17 free fermions in a floor plan of twelve rectangles

· A B · ·
· C D E ·
· F G H I
J K L · ·

The lettered columns are 2, 2, 1, 1 and 1 wide, and the rows, from the top, 2, 1, 2 and 1 high. Spinless fermions fill the lowest 17 levels λₙ of the continuum −∇² in their union, which has hard walls. Bound each level and the total energy. Which particle numbers close a shell?

Bounds, including those on the gaps between levels, are rounded outwards (lower ones down, upper ones up). Gaps and percentages come from the printed bounds.

With area 25, the Li–Yau bound on the sum is 2π×17²/25 ≥ 72.63. Cutting the region into rectangles, and freeing each side that isn't entirely wall, lowers every level. A rectangle's levels are π² times the sum of (half-waves/length)² along x and y:

piece | size | hard on | levels/π²
ABCDFG | 3×5 | left, top | (1/6)² + (1/10)² = 17/450; (1/6)² + (3/10)² = 53/450; (1/2)² + (1/10)² = 13/50; (1/6)² + (1/2)² = 5/18; (1/2)² + (3/10)² = 17/50; (1/2)² + (1/2)² = 1/2; (1/6)² + (7/10)² = 233/450; (5/6)² + (1/10)² = 317/450; (1/2)² + (7/10)² = 37/50; (5/6)² + (3/10)² = 353/450; (1/6)² + (9/10)² = 377/450; (5/6)² + (1/2)² = 17/18; too high: (1/2)² + (9/10)² = 53/50
EH | 1×3 | bottom, top | 0 + (1/3)² = 1/9; 0 + (2/3)² = 4/9; too high: 0 + 1 = 1
I | 1×2 | right, bottom, top | (1/2)² + (1/2)² = 1/2; too high: (1/2)² + 1 = 5/4
J | 2×1 | left, bottom, top | too high: (1/4)² + 1 = 17/16
KL | 3×1 | right, bottom | (1/6)² + (1/2)² = 5/18; (1/2)² + (1/2)² = 1/2; (5/6)² + (1/2)² = 17/18; too high: (7/6)² + (1/2)² = 29/18

Hard partitions raise every level:

piece | size | levels/π²
ABCDFGKL | 3×6 | (1/3)² + (1/6)² = 5/36; (1/3)² + (1/3)² = 2/9; (1/3)² + (1/2)² = 13/36; (2/3)² + (1/6)² = 17/36; (1/3)² + (2/3)² = 5/9; (2/3)² + (1/3)² = 5/9; (2/3)² + (1/2)² = 25/36; (1/3)² + (5/6)² = 29/36; (2/3)² + (2/3)² = 8/9; 1 + (1/6)² = 37/36; (1/3)² + 1 = 10/9; 1 + (1/3)² = 10/9; (2/3)² + (5/6)² = 41/36; 1 + (1/2)² = 5/4; too high: (2/3)² + 1 = 13/9
E | 1×1 | too high: 1 + 1 = 2
HI | 2×2 | (1/2)² + (1/2)² = 1/2; (1/2)² + 1 = 5/4; 1 + (1/2)² = 5/4; too high: 1 + 1 = 2
J | 2×1 | (1/2)² + 1 = 5/4; too high: 1 + 1 = 2

Crouzeix–Raviart levels μₙ on triangles of diameter at most h give 1/λₙ ≤ 1/μₙ + (0.1893h)² (Liu). This proves λ₂₀ ≥ 13.4, which lets the Lehmann–Goerisch method turn 19 piecewise polynomial Ritz functions into lower bounds. Level by level, there are four lower bounds and two upper ones:

n | ≥ cut | ≥ enclosing 7×6 box | ≥ Liu | ≥ Lehmann | ≤ Ritz | ≤ partitioned
1 | 0.37 | 0.47 | 1.03 | 1.04056 | 1.04057 | 1.38
2 | 1.09 | 1.07 | 2.01 | 2.02815 | 2.02816 | 2.20
3 | 1.16 | 1.29 | 2.67 | 2.69120 | 2.69121 | 3.57
4 | 2.56 | 1.90 | 3.44 | 3.46402 | 3.46404 | 4.67
5 | 2.74 | 2.08 | 4.42 | 4.46326 | 4.46328 | 4.94
6 | 2.74 | 2.66 | 4.91 | 4.97975 | 4.97979 | 5.49
7 | 3.35 | 2.90 | 5.38 | 5.42819 | 5.42821 | 5.49
8 | 4.38 | 3.27 | 5.87 | 5.93652 | 5.93654 | 6.86
9 | 4.93 | 3.49 | 7.26 | 7.34820 | 7.34825 | 7.96
10 | 4.93 | 4.28 | 7.43 | 7.53931 | 7.53938 | 8.78
11 | 4.93 | 4.31 | 7.78 | 7.89013 | 7.89020 | 10.15
12 | 5.11 | 4.58 | 8.61 | 8.75520 | 8.75542 | 10.97
13 | 6.95 | 5.19 | 9.82 | 10.00822 | 10.00851 | 10.97
14 | 7.30 | 5.30 | 10.25 | 10.45091 | 10.45132 | 11.25
15 | 7.74 | 5.69 | 10.61 | 10.80339 | 10.80407 | 12.34
16 | 8.26 | 6.13 | 10.84 | 11.03907 | 11.04011 | 12.34
17 | 9.32 | 6.19 | 11.39 | 11.59827 | 11.59959 | 12.34

Below, bracketing sums the cut and partitioned columns, and the finer Liu row and the last row sum theirs. The other rows are separate runs. Rows with a polynomial degree use Lehmann–Goerisch and Ritz, on meshes that are plain or graded towards the re-entrant corners. Liu's totals are compared with the last upper bound.

method | size | total ≥ | total ≤ | gap/upper | time
bracketing | 5 and 4 pieces | 77 | 132 | 42% | –
Liu, h = 0.71 | 394 edges | 94.88 | – | 18% | 60 ms
Liu, h = 0.18 | 6616 edges | 113.7 | – | 1.5% | 0.9 s
degree 2 | 115 functions | no bound, as Ritz value 19 is 13.53 | 121.6 | – | 8 ms
degree 3 | 277 functions | 112.7 | 116.2 | 3.0% | 30 ms
degree 3, graded | 685 functions | 113.9 | 116.0 | 1.8% | 60 ms
degree 5, graded | 3131 functions | 115.4643 | 115.4687 | 0.0038% | 0.2 s

With λ₁₈ ≥ 11.83982, the lower bounds' mean spacing is 0.635. The widest proved gaps follow eight particles (at least 1.41, or 2.2 spacings), twelve particles (at least 1.25, or 2.0 spacings) and four particles (at least 0.999, or 1.6 spacings). Even the narrowest, after nine particles, is at least 0.19, so all 17 levels are simple.